Delsarte–Yudin and Cohn–Woo three-point bounds for 8 particles on the sphere S² with the long-range repulsion −r

N = 8 classical particles lie on the unit sphere in ℝ³, and r is the chord between two. The energy E sums −r over all 28 pairs, and E₀ is its minimum.

Bounds are rounded outwards (lower ones down, upper ones up) after allowing for numerical error, which can move even a round value. The percentages that pairs and triples leave or close come from the printed bounds.

With t = x·y = 1 − r²/2, a pair has f(t) = −(2 − 2t)^(1/2). The zonal polynomials of S² are P₁ = t, P₂ = (3t² − 1)/2, P₃ = (5t³ − 3t)/2, P₄ = (35t⁴ − 30t² + 3)/8, … By the addition theorem, each structure factor S_k = 1 + (1/4) Σ_pairs P_k(t) is a sum of squares. For h = Σ c_k P_k,
E = 32 c₀ − 4 h(1) + Σ_pairs (f − h) + 4 Σ_(k≥1) c_k S_k,
so E₀ ≥ 32 c₀ − 4 h(1) if h ≤ f and c₁, c₂, … ≥ 0.

Where should h touch f? The uniform moments are ⟨t^j⟩ = 0, 1/3, 0, 1/5, … If S₁ to S_m vanished, a particle's 7 partners would have Σ t^j = 8⟨t^j⟩ − 1 = −1, 5/3, −1, 3/5, … up to j = m. Rule m, the Gauss or Radau quadrature for these sums, puts w partners at each root t of a polynomial. As f's derivatives are nonnegative, its Hermite interpolant there is an h ≤ f. Each has c_k ≥ 0, and proves E₀ ≥ 4 Σ w f. The last column is the rule's own 1 + Σ w P_(m+1)(t), which no real configuration can make negative. All entries are calculated from the unrounded t and w.
m | polynomial | t (w) | f(t) | lower bound | S_(m+1)
1 | 7t + 1 | −1/7 (7) | −1.512 | −42.333 | −2.3
2 | (t + 1)(9t − 1) | −1 (1.6), 1/9 (5.4) | −2.000, −1.333 | −41.601 | −1.5
3 | 6t² + 3t − 1 | −0.729 (2.72), 0.229 (4.28) | −1.859, −1.242 | −41.4853 | 0.78
At m = 4, the rule has a root outside (−1, 1). Rule 3 has S₅ = 3.5, S₆ = 0.32, S₇ = −0.38, S₈ = 1.2, S₉ = 1.1. Imposing S_k ≥ 0 up to k = 16 gives −41.48244.

For an explicit h of degree 3, round the nodes to −0.7, −0.7, 0.2, 0.2 (doubled where h is tangent). Calculated unrounded and shown to 5 decimals, f's divided differences are
order 0: −1.84391, −1.84391, −1.26491, −1.26491
order 1: 0.54233, 0.64333, 0.79057
order 2: 0.11223, 0.1636
order 3: 0.05708
h = −1.84391 + 0.54233(t + 0.7) + 0.11223(t + 0.7)² + 0.05708(t + 0.7)²(t − 0.2)
= −1.41488 + 0.71143t + 0.18072t² + 0.05708t³
= −1.35464 + 0.74568 P₁ + 0.12048 P₂ + 0.02283 P₃.
Here f − h = (t + 0.7)²(t − 0.2)² f⁽⁴⁾(ξ)/24 ≥ 0, h(1) = −0.46565 and E₀ ≥ −41.486.

Could real particles follow rule 3? Call its shells A, B. The polynomials ℓ_a = Σ ℓ_ak P_k that are 1 on shell a and 0 on the others are 0.2389 − 1.0445 P₁, 0.7611 + 1.0445 P₁. Sums of their products would be uniform averages, so a pair in shell c, at t, would carry 8 Σ ℓ_ak ℓ_bk P_k(t)/n_k − ℓ_a(1)δ_bc − ℓ_b(1)δ_ac triangles with the other sides a and b, where n_k = 1, 3 counts harmonics. The table uses the unrounded t and ℓ.
ab on c | Gram determinant | count
AA on A | −1.367 | −0.052
AB on A | 0.129 | 1.769
BB on A | 0.288 | 2.514
AA on B | 0.129 | 1.122
AB on B | 0.288 | 1.595
BB on B | 0.867 | 1.689
The count is negative for AA on A. About one particle, each of its B partners would see others at azimuthal cosines −0.824 (×1.595), 0.186 (×1.689), so (from the unrounded values) their structure factors on S¹ would start 0, 0, 0.47, 1.05, 3.94, −1.15, first negative at k = 6.

For three distinct particles x, y, z let u = x·y, v = x·z, p = y·z − uv and q = (1 − u²)(1 − v²). The zonal polynomials of the azimuths about x become Q₀ = 1, Q₁ = p, Q₂ = 2p² − q, Q₃ = 4p³ − 3pq, Q₄ = 8p⁴ − 8p²q + q², Q₅ = 16p⁵ − 20p³q + 5pq², … Averaged over triples, M_k[i, j] = 6⟨u^i v^j Q_k⟩ + ⟨u^(i+j) (1 − u²)^k⟩ is positive semidefinite, by the same addition theorem, and the Gram determinant requires q ≥ p². A semidefinite program adds this up to total degree D, and interval arithmetic verifies its bound.
D | moments | nearest shells t (w) with w > 0.06, uncertified | lower bound | seconds
6 | 22 | −0.78 (2), −0.52 (0.7), 0.05 (0.5), 0.25 (3.7) | −41.48141 | 0.2
8 | 40 | −0.75 (2.4), −0.33 (0.2), −0.15 (0.4), 0.23 (3.7), 0.43 (0.3) | −41.47641 | 0.3
10 | 66 | −0.79 (2.1), −0.43 (0.6), −0.005 (1), 0.27 (3.3) | −41.473714 | 0.5
12 | 101 | −0.8 (2), −0.35 (1), 0.16 (2), 0.32 (2) | −41.47309111 | 7.3

The best of 1000 numerical descents has, numerically, the point group D4d and the same distances around every particle. Its pairs lie at t = −0.802 (×8), −0.353 (×4), 0.155 (×8), 0.323 (×8), where f = −1.898, −1.645, −1.300, −1.163 (at the unrounded t). Its verified energy gives −41.47309111 ≤ E₀ ≤ −41.47309106. Random positions average −37.333, so the correlation energy (the amount that the upper bound saves) is 4.140. Pairs alone leave 0.23% of the correlation energy. Triples close 11.0% of that at D = 6, 64.5% at D = 8, 93.3% at D = 10 and over 99.9% at D = 12, leaving under 10⁻⁵%.

At D = 8 the gain over pairs (uncertified) falls to 93% without M₀, 14% without M₁, 38% without M₂ and 95% without M₃. It stays above 95% without any one of q ≥ p² and M₄. At D = 12, no pair's slack can exceed the gap, so interval bounds on it show that a ground state has every r in [1.16, 1.167], [1.295, 1.305], [1.643, 1.648] or [1.897, 1.9].